Bounds on the spread of a 10σ hole in GeS

GeS has a bond of 2.03 Å, with z pointing from Ge to S. Ĥ is the Coulomb Hamiltonian of 10 electrons (38 more are frozen) in 8 orbitals: 10σ² 11σ² 12σ² 5π⁴ of Hartree–Fock (RHF) in cc-pVTZ, and the 3 virtual combinations closest to the STO-3G space. Its rounded integrals define a finite-basis problem, not the continuum one. Energies are in eV, with totals counted from E(RHF) = −2472.988 Eh. The Fock levels are 10σ −25.11 (76% on S), 11σ −15.88 (60% on Ge), 12σ −10.38 (58% on Ge), 5π −10.17 (79% on S), 6π 2.55 (79% on Ge) and 13σ 10.29 (58% on Ge). Percentages are uncertified weights of orbitals on atoms and, below, of vectors in excitations i → a of the RHF determinant (only the largest are listed).

ψ is the lowest of 328 ¹A₁ states (in C₂v). An electron is suddenly removed from 10σ. Bound the probability F(t) that the ion is left less than t above ψ, from k Lanczos steps on the normalized hole state. Their diagonal and off-diagonal elements a_k and b_k are fixed by its first 2k energy moments (ψ comes from an untimed, verified diagonalization). Bounds are rounded outwards. Widths are taken from the printed bounds; other table entries, intermediate steps and diagnostics use unrounded values.

The 10σ spin orbital has occupation 0.9975, and its hole spreads over 616 ²A₁ states with mean a₁ = 25.482, against Koopmans' 25.11. The variance, b₁² = 4.709², is 27% 10σ 5π → 6π, 22% 11σ 5π → 6π and 21% 10σ 12σ → 13σ. By Cantelli, F(17) ≤ 4.709²/(4.709² + 8.482²) ≈ 0.236 and F(41) ≥ 15.518²/(4.709² + 15.518²) ≈ 0.915.

With a₂ = 36.410 and b₂ = 11.419, the orthonormal polynomials at t = 29 are p₁ = 3.518/4.709 = 0.7471 and p₂ = (−7.410×0.7471 − 4.709)/11.419 = −0.8972. So a line at 29 can hold at most 1/(1 + 0.7471² + 0.8972²) ≈ 0.424. It does so when the Lanczos matrix is extended to 3×3 with the diagonal element 29 − 11.419×0.7471/(−0.8972) ≈ 38.5, which gives the rounded weights 0.5587 at 22, 0.4232 at 29 and 0.0181 at 49.4. By the Chebyshev–Markov–Stieltjes inequalities, its weight below t, without and with that line, encloses the true one: F(29) is in [0.558, 0.982]. No gap is needed.

The chain goes on with (a, b) = (41.5, 16.0), (47.0, 19.8), …, and 32 steps take 17 ms. The table bounds F(t), and its last row the most that any cell of a fine partition of the energy axis can hold:
t | k = 1 | k = 2 | k = 4 | k = 8 | k = 16 | k = 32
17 | [0, 0.236] | [0, 0.089] | [0, 0.043] | [0, 0.031] | [0, 0.011] | [0.002, 0.004]
21 | [0, 0.525] | [0, 0.376] | [0, 0.348] | [0.001, 0.294] | [0.018, 0.242] | [0.048, 0.205]
23 | [0, 0.783] | [0, 0.758] | [0.007, 0.698] | [0.031, 0.610] | [0.122, 0.399] | [0.193, 0.279]
25 | [0, 0.990] | [0.044, 0.949] | [0.131, 0.903] | [0.180, 0.871] | [0.208, 0.843] | [0.240, 0.796]
27 | [0.094, 1] | [0.331, 0.971] | [0.381, 0.958] | [0.473, 0.935] | [0.657, 0.904] | [0.776, 0.872]
29 | [0.358, 1] | [0.558, 0.982] | [0.603, 0.973] | [0.707, 0.950] | [0.807, 0.921] | [0.847, 0.905]
33 | [0.718, 1] | [0.765, 0.997] | [0.824, 0.987] | [0.862, 0.974] | [0.884, 0.958] | [0.899, 0.938]
41 | [0.915, 1] | [0.921, 1] | [0.944, 0.999] | [0.959, 0.997] | [0.971, 0.993] | [0.980, 0.991]
any one line | ≤ 1 | ≤ 0.93 | ≤ 0.80 | ≤ 0.70 | ≤ 0.64 | ≤ 0.57

Diagonalization (uncertified) finds the main lines 0.049 at 19.40 (34% 12σ 5π² → 6π²), 0.15 at 21.04 (34% 11σ 5π → 6π), 0.37 at 25.08 (35% 10σ hole) and 0.15 at 25.33 (17% 12σ 5π² → 6π²). The widest interval left, at t = 25, is 0.08 eV from the line at 25.08. No line has half the weight, but 32 steps do not prove it.

For each hole, the same bounds on F at a window's two ends bound the weight in it:
hole | occupation | a₁ | b₁ | k | heaviest Ritz line | window | weight in it
10σ | 0.997 | 25.48 | 4.71 | 32 | 0.556 at 25.01 | 23 to 27 | [0.497, 0.678]
11σ | 0.989 | 16.13 | 4.20 | 32 | 0.497 at 13.75 | 12 to 16 | [0.738, 0.740]
12σ | 0.984 | 10.72 | 3.78 | 32 | 0.956 at 10.01 | 8 to 12 | [0.956, 0.957]
5π | 0.977 | 10.80 | 3.51 | 32 | 0.939 at 10.02 | 8 to 12 | [0.939, 0.940]